Two-electron density-matrix bounds for H₂AlS, (5e, 4o)

The model geometry is planar C2v, with these bond lengths in Å: Al–S 2.17; each Al–H 1.59. Angle: H1–Al–H2 125°. H is the Coulomb Hamiltonian of 5 electrons in the 4 natural orbitals of a ²B₂ CASSCF/cc-pVDZ solution, with 13 inner orbitals (8 a₁, 2 b₁, 3 b₂) kept full. This finite model is defined by its integrals in double precision, and its lower bounds say nothing about the continuum.

Orbitals (C2v labels; main atomic weights; outer means beyond the valence shells):
1 (a₁): on S; S 3p 71%, S 3s 22%
2 (b₁): S 3pπ
3 (b₂): S 3p
4 (b₁): outer

The determinant Φ with occupations |2210⟩ and unpaired spins up lies at −640.6197 hartree. E is H's lowest doublet eigenvalue, in millihartree (mEh) from there, and −E will be called the correlation energy. How closely does each positivity condition bound E, and what does it forbid?

Energy bounds are rounded outwards (lower ones down, upper ones up). The gaps and percentages that follow come from the printed numbers, and are rounded up where marked ≤.

⟨H⟩ is linear in the one- and two-electron density matrices (the moments), so its minimum under conditions that every state obeys is a lower bound, here certified in interval arithmetic. The minimizing moments are called the optimum. With annihilators a, occupations n = a†a and their total N, ⟨B†B⟩ ≥ 0 for any linear combination B of monomials aa (D), a†a† (Q) or a†a (G). With S_z = S = 1/2, the sum rules are ⟨X(N↑ − 3)⟩ = ⟨X(N↓ − 2)⟩ = ⟨XS₊⟩ = 0 for X = 1 or a†a. They fix 3 ↑↑, 6 ↑↓ and 1 ↓↓ electron pairs, and 0, 2 and 1 hole pairs. The 70 distinct moments fill blocks of these sizes.
operators | A₁ | A₂ | B₁ | B₂
D, Q, ΔS_z = 0 | 6 | 4 | 4 | 2
D, Q, ΔS_z = ±1 | 1 | 2 | 2 | 1
G, ΔS_z = 0 | 12 | 8 | 8 | 4
G, ΔS_z = ±1 | 6 | 4 | 4 | 2

H couples Φ by V = 76 mEh to a function with occupations |2012⟩ that lies Δ = 1145 above it, so those two alone reach about Δ/2 − √(V² + Δ²/4) = −5.0. Full CI (5 ²B₂ functions) gives a state Ψ with the leading weights |2210⟩ 0.993, |2012⟩ 0.0041, |0212⟩ 0.0029 and occupations 1.994, 1.992, 1.000, 0.014. Ψ proves E ≤ −9.0097 and is numerically exact, so a lower bound's gap to that is its own slack.

In the ladder, Pauli caps each spin orbital at one electron. An eigenvalue is the least value of a condition's mean square over B with coefficients of norm 1, and the last column has those below −10⁻⁵ of the next two conditions, at each optimum.
conditions | E ≥ | gap | gap over −E | seconds | eigenvalues
D | −206.5 | 197.4903 | 2192% | 0.03 | Q −1.4, G −3.6
D+Pauli | −119.3 | 110.2903 | 1224% | 0.04 | Q −0.87, G −1.7
DQ | −11.36 | 2.3503 | 26% | 0.06 | G −0.0085
DG | −9.682 | 0.6723 | 7.5% | 0.08 | Q −0.0065
DQG | −9.0098 | 0.0001 | ≤ 0.0012% | 0.09 | –

D alone lets orbital 1 [on S] hold 2.50 electrons, and Pauli closes 44% of the D gap.

The D+Pauli optimum violates Q, for example on orbitals 1 [on S] and 2 [S 3pπ]. Take B₁ = a†₁↑a†₁↓ and B₂ = a†₂↑a†₂↓.
rounded mean of | Ψ | D+Pauli
B₁†B₁ = (1−n₁↑)(1−n₁↓) = 1 − n₁↑ − n₁↓ + n₁↑n₁↓ | 0.003 | 0.659
B₂†B₂ = (1−n₂↑)(1−n₂↓) = 1 − n₂↑ − n₂↓ + n₂↑n₂↓ | 0.004 | 0.366
B₁†B₂ = a₁↓a₁↑a†₂↑a†₂↓ = a†₂↑a†₂↓a₁↓a₁↑ | 0.003 | −1.348
In the last column the cross term's size exceeds the Cauchy–Schwarz limit √(0.659×0.366) = 0.491. For B = B₁ + B₂, ⟨B†B⟩ = 0.659 + 0.366 − 2×1.348 = −1.671, against 0.013 in Ψ. In all, Q closes 98% of the D+Pauli gap. Imposing this 2×2 block alone gives E ≥ −114.4, or 4.5% of the gain from Q. All of Q on these 2 orbitals gives E ≥ −107.8, or 11% of that gain.

The DQ optimum violates G, for example on orbital 4 [outer]. For B = a†₄↑a₄↓, B†B = (1−n₄↑)n₄↓ = n₄↓ − n₄↑n₄↓ has the rounded mean 0.000 in Ψ, but −0.006 in that optimum. In all, G closes 99.996% of the DQ gap. Imposing this inequality alone gives E ≥ −9.312, or 87% of the gain from G.

The DG optimum violates Q, for example on orbitals 1 [on S], 2 [S 3pπ] and 4 [outer]. Take B₁ = a†₄↑a†₄↓, B₂ = a†₂↑a†₂↓ and B₃ = a†₁↑a†₁↓.
rounded mean of | Ψ | DG
B₁†B₁ = (1−n₄↑)(1−n₄↓) = 1 − n₄↑ − n₄↓ + n₄↑n₄↓ | 0.993 | 0.992
B₂†B₂ = (1−n₂↑)(1−n₂↓) = 1 − n₂↑ − n₂↓ + n₂↑n₂↓ | 0.004 | 0.003
B₃†B₃ = (1−n₁↑)(1−n₁↓) = 1 − n₁↑ − n₁↓ + n₁↑n₁↓ | 0.003 | 0.002
B₁†B₂ = a₄↓a₄↑a†₂↑a†₂↓ = a†₂↑a†₂↓a₄↓a₄↑ | −0.064 | −0.067
B₁†B₃ = a₄↓a₄↑a†₁↑a†₁↓ = a†₁↑a†₁↓a₄↓a₄↑ | −0.054 | −0.060
B₂†B₃ = a₂↓a₂↑a†₁↑a†₁↓ = a†₁↑a†₁↓a₂↓a₂↑ | 0.003 | −0.001
For B = B₁ + 6B₂ + 6B₃, the last column gives ⟨B†B⟩ = 0.992 + 36×0.003 + 36×0.002 − 12×0.067 − 12×0.060 − 72×0.001 = −0.424, against 0.045 in Ψ. In all, Q closes 99.99% of the DG gap. Imposing this 3×3 block alone gives E ≥ −9.0123, or 99.6% of the gain from Q. All of Q on these 3 orbitals gives E ≥ −9.0105, or 99.9% of that gain.

The optima's moments, here and above, are uncertified. In this selection, n with no arrow counts both spins.
rounded mean of | Ψ | DQG | DQ
n₁ | 1.994 | 1.994 | 1.987
n₂ | 1.992 | 1.992 | 1.974
n₃ | 1.000 | 1.000 | 1.022
n₄ | 0.014 | 0.014 | 0.017
a†₄↑a†₄↓a₂↓a₂↑ | −0.064 | −0.064 | −0.077
a†₄↑a†₄↓a₁↓a₁↑ | −0.054 | −0.054 | −0.072

So −9.0098 ≤ E ≤ −9.0097.